Closed-form bounds for a C₂₀H₁₄ non-Kekulé diradical with four hexagons in the Hubbard model

The molecule is C₂₀H₁₄, with the SMILES [CH2]c1ccc2ccc3c4ccccc4cc([CH2])c3c2c1. Its 20 carbons, numbered in that order, have one π orbital each, and the 23 bonds are 1–2–…–17, 18–19–20, 2–20, 5–19, 8–18, 9–14 and 16–18. The Hamiltonian is H = −t Σ hᵢⱼ + U Σ nᵢ↑nᵢ↓, where hᵢⱼ = Σσ (c†ᵢσ cⱼσ + h.c.) hops along a bond. Here t = 1 and U = 1, so energies are in units of t.

We bracket E₀, the lowest energy of this finite lattice model with 20 π electrons, from the bond graph and its spectrum. Working figures are rounded, while bounds come from interval arithmetic.

Bounds are rounded outwards (lower ones down, upper ones up), and working figures to the nearest. Gaps and percentages come from the printed bounds, and a percentage after “at least” is rounded down.

The graph is bipartite, with the 11 atoms 1, 3, 5, 7, 9, 11, 13, 15, 17, 18 and 20 on one sublattice and nine on the other, so by Lieb's theorem the ground state has spin 1. Its adjacency matrix A has two zero eigenvalues, and the others are ±x, where y = x² solves y⁹ − 23y⁸ + 219y⁷ − 1130y⁶ + 3472y⁵ − 6564y⁴ + 7600y³ − 5163y² + 1849y − 261 = 0. So x = 2.5312, 2.1990, 1.8115, 1.6764, 1.3812, 1.2513, 1, 0.9047 and 0.6113. Dropping the repulsion gives E₀ ≥ −2Σx ≥ −26.734.

Langer and Mattis's bound splits H − 5 by spin, into two copies of Tσ + 0.25Σsᵢ(nᵢσ − ½), where Tσ is one spin's hopping and sᵢ = 2nᵢ,−σ − 1 = ±1 is conserved. With s the diagonal matrix of those signs, each is at least −½tr√(A² + 0.0625 − 0.25(As + sA)). Changing sign on one sublattice reverses only the last term, so by concavity it can be dropped:
E₀ ≥ 5 − tr√(A² + 0.0625) ≈ 5 − 2(2.5435 + 2.2132 + 1.8287 + 1.6949 + 1.4036 + 1.2760 + 1.0308 + 0.9386 + 0.6604) − 2×0.25 = −22.6794, and the certified bound is E₀ ≥ −22.680.

Counting closed walks avoids the eigenvalues. From tr A² = 46, Jensen's inequality gives E₀ ≥ 5 − 20√(23/10 + 0.0625) ≥ −25.741. The graph has 23 bonds, 34 two-bond paths, 49 three-bond paths, eight three-armed stars and four 6-cycles, so tr A⁴ = 2×23 + 4×34 = 182 and tr A⁶ = 2×23 + 12×34 + 6×49 + 12×8 + 12×4 = 892. The Gauss rule with these moments of y = x² has nodes at the roots of 127y² − 789y + 659, 0.9944 and 5.2182, with weights 13.8179 and 6.1821. It can only overestimate √(y + 0.0625), whose fourth derivative is negative, so E₀ ≥ −23.412, which recovers 76% of the 3.061 that Jensen lost.

For upper bounds, let the two spins fill the negative levels of −A with opposite staggered potentials ±Δ. At Δ = 0.1, with ω = √(x² + Δ²), each eigenvalue ±x contributes −x²/ω to the hopping energy and Δ/ω to the total staggered moment.

x | eigenvalues | ω | x²/ω | Δ/ω
2.5312 | 2 | 2.5332 | 2.5292 | 0.0395
2.1990 | 2 | 2.2013 | 2.1967 | 0.0454
1.8115 | 2 | 1.8143 | 1.8087 | 0.0551
1.6764 | 2 | 1.6794 | 1.6734 | 0.0595
1.3812 | 2 | 1.3848 | 1.3776 | 0.0722
1.2513 | 2 | 1.2553 | 1.2473 | 0.0797
1.0000 | 2 | 1.0050 | 0.9950 | 0.0995
0.9047 | 2 | 0.9102 | 0.8992 | 0.1099
0.6113 | 2 | 0.6194 | 0.6033 | 0.1614
0.0000 | 2 | 0.1000 | 0.0000 | 1.0000

The hopping energy is −26.6608, and the moment per atom is m = 0.17222. Each atom's double occupancy is (1 − mᵢ²)/4, and uneven moments only lower the total, so this spin-density wave's repulsion is at most 5(1 − m²) ≈ 4.8517, and E₀ ≤ −21.809. A self-consistent unrestricted determinant reaches −21.936, with |n↑ − n↓| = 0.64 (1), 0.60 (17), 0.31 (15), 0.25 (20), 0.10 (3), 0.09 (18), 0.08 (5, 7, 9, 13), 0.07 (2, 11, 16), 0.05 (4), 0.04 (6, 19), 0.03 (8, 10, 14) and 0.02 (12) on the atoms in brackets.

A product of singlets puts the six-electron ground state on the hexagons {2, 3, 4, 5, 19, 20} and {8, 9, 14, 15, 16, 18} (at most −6.6011 each) and the two-electron one on 6–7, 10–11 and 12–13 (0.5 − √4.25 = −1.5616 each), and leaves one electron on each of atoms 1 and 17. The other eight bonds average to zero, so E₀ ≤ −17.886.

With the unrestricted determinant, −22.680 ≤ E₀ ≤ −21.936, a gap of 3.4% of that state's binding energy from separate atoms. A matrix-product state of bond dimension 200 reaches −22.226, so at least 38% of that gap is on the upper side. The ground state is also a trial state at any other U′, with energy E₀ + (U′ − 1)D, where D = Σ⟨nᵢ↑nᵢ↓⟩. Langer and Mattis's bound is −26.734 at U′ = 0 and −19.444 at U′ = 2, so (−19.444 + 22.226)/1 ≤ D ≤ (−22.226 + 26.734)/1. The mean double occupancy D/20 therefore lies between 0.139 and 0.226.